Necessary and sufficient conditions for the well e^(−r) + 2e^(−4r) to bind

In the continuum in three dimensions, H = −∇² − g v(r) (ħ = 1, mass ½), with v(r) = e^(−r) + 2e^(−4r). For angular momenta ℓ = 0, 1, 4, 5, 6, 7 and 15, bound the coupling at which the first bound state appears.

Bounds and their coefficients are rounded outwards (lower bounds down, sufficient couplings up). The table of lower bounds and the errors come from the printed numbers.

With t = ln r and λ = ℓ + ½, a sector binds exactly when some w(t), which stands for √r times the radial function, has ∫(w′² + λ²w²) dt < g∫q w² dt, where q = r²v. Hölder's inequality and the sharp Sobolev inequality on the line then require g^p I(p) ≥ C(2λ)^(2p−1), with I(p) = ∫q^p dt and C = p^p Γ(p)²/((p − 1)^(p−1) Γ(2p)) (Glaser–Martin–Grosse–Thirring). p = 1 is Bargmann's condition.

I(1) = ∫ [r e^(−r) + 2r e^(−4r)] dr = 1 + 1/8 = 9/8 = 1.125, so g ≥ 16λ/9
I(5/4) = ∫ r^(3/2) (e^(−r) + 2e^(−4r))^(5/4) dr ≈ 0.855199, so g ≥ 2.9221λ^(6/5)
I(3/2) = ∫ r²(e^(−r) + 2e^(−4r))^(3/2) dr ≈ 0.664887, so g ≥ 3.3523λ^(4/3)
I(2) = ∫ [r³e^(−2r) + 4r³e^(−5r) + 4r³e^(−8r)] dr = 3/8 + 24/625 + 3/512 = 134163/320000 ≈ 0.419259, so g ≥ 3.5666λ^(3/2)
I(3) = ∫ [r⁵e^(−3r) + 6r⁵e^(−6r) + 12r⁵e^(−9r) + 8r⁵e^(−12r)] dr = 40/243 + 5/324 + 160/59049 + 5/15552 = 691855/3779136 ≈ 0.183072, so g ≥ 3.4007λ^(5/3)
I(4) = ∫ [r⁷e^(−4r) + 8r⁷e^(−7r) + 24r⁷e^(−10r) + 32r⁷e^(−13r) + 16r⁷e^(−16r)] dr ≈ 0.0853246, so g ≥ 3.1748λ^(7/4)
I(6) = ∫ [r¹¹e^(−6r) + 12r¹¹e^(−9r) + 60r¹¹e^(−12r) + 160r¹¹e^(−15r) + 240r¹¹e^(−18r) + 192r¹¹e^(−21r) + 64r¹¹e^(−24r)] dr ≈ 0.0203608, so g ≥ 2.8551λ^(11/6)
p → ∞ is Hardy's bound. q peaks at r ≈ 1.97, where dq/dr = (2r − r²)e^(−r) + (4r − 8r²)e^(−4r) vanishes, and q ≤ 0.54416 gives g ≥ 1.8376λ².

The resulting lower bounds on g are:
ℓ | p = 1 | 5/4 | 3/2 | 2 | 3 | 4 | 6 | ∞
0 | 0.888 | 1.271 | 1.330 | 1.260 | 1.07 | 0.943 | 0.801 | 0.459
1 | 2.66 | 4.75 | 5.75 | 6.55 | 6.684 | 6.45 | 6.00 | 4.13
4 | 8.00 | 17.7 | 24.9 | 34.0 | 41.7 | 44.14 | 44.996 | 37.2
5 | 9.77 | 22.6 | 32.5 | 46.0 | 58.2 | 62.7 | 65.00 | 55.5
6 | 11.5 | 27.6 | 40.6 | 59.1 | 76.9 | 84.0 | 88.30 | 77.6
7 | 13.3 | 32.7 | 49.2 | 73.2 | 97.7 | 107.9 | 114.7 | 103
15 | 27.5 | 78.3 | 129 | 217 | 327 | 384 | 434 | 441

As v never rises, the s wave also needs √g ∫√v dr ≥ π/2 (Calogero–Cohn), and ∫√v dr ≈ 2.23710 gives g ≥ 0.49. Martin's s-wave condition is g² ∫v dr ∫r²v dr ≥ 1. Here ∫v dr = 1 + 1/2 = 3/2 = 1.5 and ∫r²v dr = 2 + 1/16 = 33/16 = 2.0625, so g ≥ 0.56.

Any trial w gives a sufficient coupling, the left side's integral over the right's. Calogero's has a kink at r = R, and the Sobolev optimizers are smooth.
ℓ = 0: √min(r/R, R/r) with R = 1.7 gives 1/0.63263, or 1.59. √sech(ln(r/1.5)) gives (3π/8)/0.876607, or 1.3440.
ℓ = 1: min(r/R, R/r)^(3/2) with R = 1.8 gives 3/0.31531, or 9.52. sech²(3 ln(r/1.6)/4) gives (24/5)/0.704261, or 6.816.
ℓ = 4: min(r/R, R/r)^(9/2) with R = 1.9 gives 9/0.11836, or 76.1. sech⁵(9 ln(r/1.8)/10) gives (1536/77)/0.441962, or 45.136.
ℓ = 5: min(r/R, R/r)^(11/2) with R = 1.9 gives 11/0.097473, or 112.9. sech⁵(11 ln(r/1.9)/10) gives (512/21)/0.373178, or 65.34.
ℓ = 6: min(r/R, R/r)^(13/2) with R = 2 gives 13/0.082807, or 157.0. sech⁸(13 ln(r/1.9)/16) gives (32768/935)/0.392873, or 89.21.
ℓ = 7: min(r/R, R/r)^(15/2) with R = 2 gives 15/0.071953, or 209. sech⁸(15 ln(r/1.9)/16) gives (98304/2431)/0.346984, or 116.541.
ℓ = 15: min(r/R, R/r)^(31/2) with R = 2 gives 31/0.035031, or 885. sech⁸(31 ln(r/1.9)/16) gives (1015808/12155)/0.175903, or 475.1.

A validated node count gives the true thresholds, and relative errors are measured from the middle of its interval. The table has them for the better upper bound and for the best finite p above. Its last columns share out the latter's loss, unless that is negligible, between the two inequalities, in the true state (uncertified).
ℓ | between | upper bound's error | p | its error | Hölder's share | Sobolev's
0 | 1.34138 and 1.34139 | 0.19% | 3/2 | 0.85% | 83% | 17%
1 | 6.7660 and 6.7661 | 0.74% | 3 | 1.2% | 67% | 33%
4 | 45.0846 and 45.0847 | 0.11% | 6 | 0.20% | 69% | 31%
5 | 65.209 and 65.210 | 0.20% | 6 | 0.32% | 65% | 35%
6 | 89.010 and 89.011 | 0.22% | 6 | 0.80% | 58% | 42%
7 | 116.4864 and 116.4865 | 0.047% | 6 | 1.5% | 56% | 44%
15 | 468.61 and 468.62 | 1.4% | 6 | 7.4% | 54% | 46%